Lower bounds from smaller clusters, for charges (−2, −4, +3, +3) of masses (5, 1.5, 1, 1)

Four point charges move in continuous three-dimensional space, with H = Σ pᵢ²/2mᵢ + Σᵢ<ⱼ qᵢqⱼ/rᵢⱼ and ħ = 1. Particles 1 to 4 have charges −2, −4, +3, +3 and masses 5, 1.5, 1, 1. E is the bottom of the spectrum, at zero total momentum, with identical particles symmetric in space. Labels such as 13 name groups of particles. Bound E by splitting H.

Bounds are rounded outwards (lower ones down, upper ones up). Gaps, and percentages of them, come from the printed numbers.

If H is split into pieces, E is at least the sum of their ground energies. An attraction −g/r with kinetic energy νk²/2, where the momentum k is conjugate to the separation, has the ground energy −g²/(2ν). An isolated pair has ν = 1/mᵢ + 1/mⱼ:
attracting pairs | g | ν | energy alone
13, 14 | 6 | 1.2 | −15
23, 24 | 12 | 5/3 | −43.2

Drop the repulsions (12, 34) and divide each particle's kinetic energy equally among its attractions. Rounded down, the pairs get ν₁₃ = ν₁₄ = 0.6; ν₂₃ = ν₂₄ = 5/6, so E ≥ −½[2 × 36/0.6 + 2 × 144/(5/6)] = −232.80. Better, particle 1 gives 0.5 to 13 and 0.5 to 14; 2 gives 0.5 to 23 and 0.5 to 24; 3 gives 0.38 to 13 and 0.62 to 23; 4 gives 0.38 to 14 and 0.62 to 24. Then ν₁₃ = ν₁₄ = 0.48; ν₂₃ = ν₂₄ = 0.9533, and E ≥ −½[2 × 36/0.48 + 2 × 144/0.9533] ≥ −226.06.

At zero total momentum p₁ can be eliminated, and any combination Σcₙpₙ with cⱼ − cᵢ = 1 (and c₁ = 0) is conjugate to the separation of i and j. A semidefinite program picks
k₁₃ = 0.48p₂ + p₃ + 0.32p₄, ν₁₃ = 0.686
k₁₄ = 0.48p₂ + 0.32p₃ + p₄, ν₁₄ = 0.686
k₂₃ = −0.45p₂ + 0.55p₃ − 0.16p₄, ν₂₃ = 1.342
k₂₄ = −0.45p₂ − 0.16p₃ + 0.55p₄, ν₂₄ = 1.342
To three decimals, Σνk² is 0.86p₂² + 1.197p₃² + 1.197p₄² + 0.398p₂·p₃ + 0.398p₂·p₄ + 0.406p₃·p₄, and twice the kinetic energy is 0.867p₂² + 1.2p₃² + 1.2p₄² + 0.4p₂·p₃ + 0.4p₂·p₄ + 0.4p₃·p₄. Unrounded, the latter minus the former is positive semidefinite. So E ≥ −½[2 × 36/0.686 + 2 × 144/1.342] ≥ −159.79.

A triple can also keep part of a repulsion. Each takes a positive part of the kinetic form, which fixes its three ν (rounded here, with their shares of the isolated values; the rest of each is spent in triples that lack that pair). Its energy is at least inf (hφ)/φ for its Hamiltonian h and any φ > 0 (Barta). Here log φ is a polynomial of 255 terms in compactified distances, and Bernstein expansions verify the infimum. With optimized shares:
134: potential −0.66/r₁₃ − 0.66/r₁₄ + 0.63/r₃₄, with ν₁₃ = 0.1109 (9.2%), ν₁₄ = 0.1109 (9.2%), ν₃₄ = 0.0144 (0.72%). Its pair 13 alone would have −1.964, and the triple is above −2.272.
234: potential −7.8/r₂₃ − 7.8/r₂₄ + 8.37/r₃₄, with ν₂₃ = 0.9687 (58%), ν₂₄ = 0.9687 (58%), ν₃₄ = 0.3555 (18%). Its pair 23 alone would have −31.40, and the triple is above −32.465.
123 (and likewise 124): potential −5.34/r₁₃ − 4.2/r₂₃ + 4/r₁₂, with ν₁₃ = 0.9467 (79%), ν₂₃ = 0.6779 (41%), ν₁₂ = 0.0838 (9.7%). Its pair 13 alone would have −15.06, and the triple is above −18.026.
So E ≥ −2.272 − 32.465 − 2 × 18.026 ≥ −70.79.

From above, 200 correlated Gaussians give E ≤ −64.35, in ball arithmetic. Relative to that energy:
pieces | E ≥ | gap | seconds
pairs, equal shares | −232.80 | 262% | –
pairs, tuned shares | −226.06 | 251% | –
pairs, mixed momenta | −159.79 | 148% | 0.03
triples | −70.79 | 10% | 67
Thus −70.79 ≤ E ≤ −64.35, from the row for triples. Triples close 93% of the gap that pairs leave.

The rest is uncertified. The triples' own trial energies add up to −70.47, so up to about 5.0% of their gap comes from bounding them, and the rest from the splitting. With the repulsions dropped, the best triples would give about −154. In the Gaussian state the repulsion is 24.7 (12) and 28.6 (34), or 56% of the pairs' gap of 95.44. Each triple's mean in that state exceeds its bound. The last column is the loss, relative to |E|, of the best splitting without that triple and its copies.
triple | mean | excess, over all copies | loss without it
134 | −1.687 | 0.585 | under 0.5%
234 | −29.820 | 2.645 | 39%
123 (×2) | −16.425 | 3.202 | 58%

The relaxations' optimal ⟨1/r⟩, beside the Gaussian state's:
pairs | coupling | pairs' optimum | triples' optimum | Gaussians
12 | +8 | dropped | 3.1 | 3.09
13, 14 | −6 | 8.75 | 4.7 | 4.01
23, 24 | −12 | 8.94 | 5.5 | 5.58
34 | +9 | dropped | 2.6 | 3.18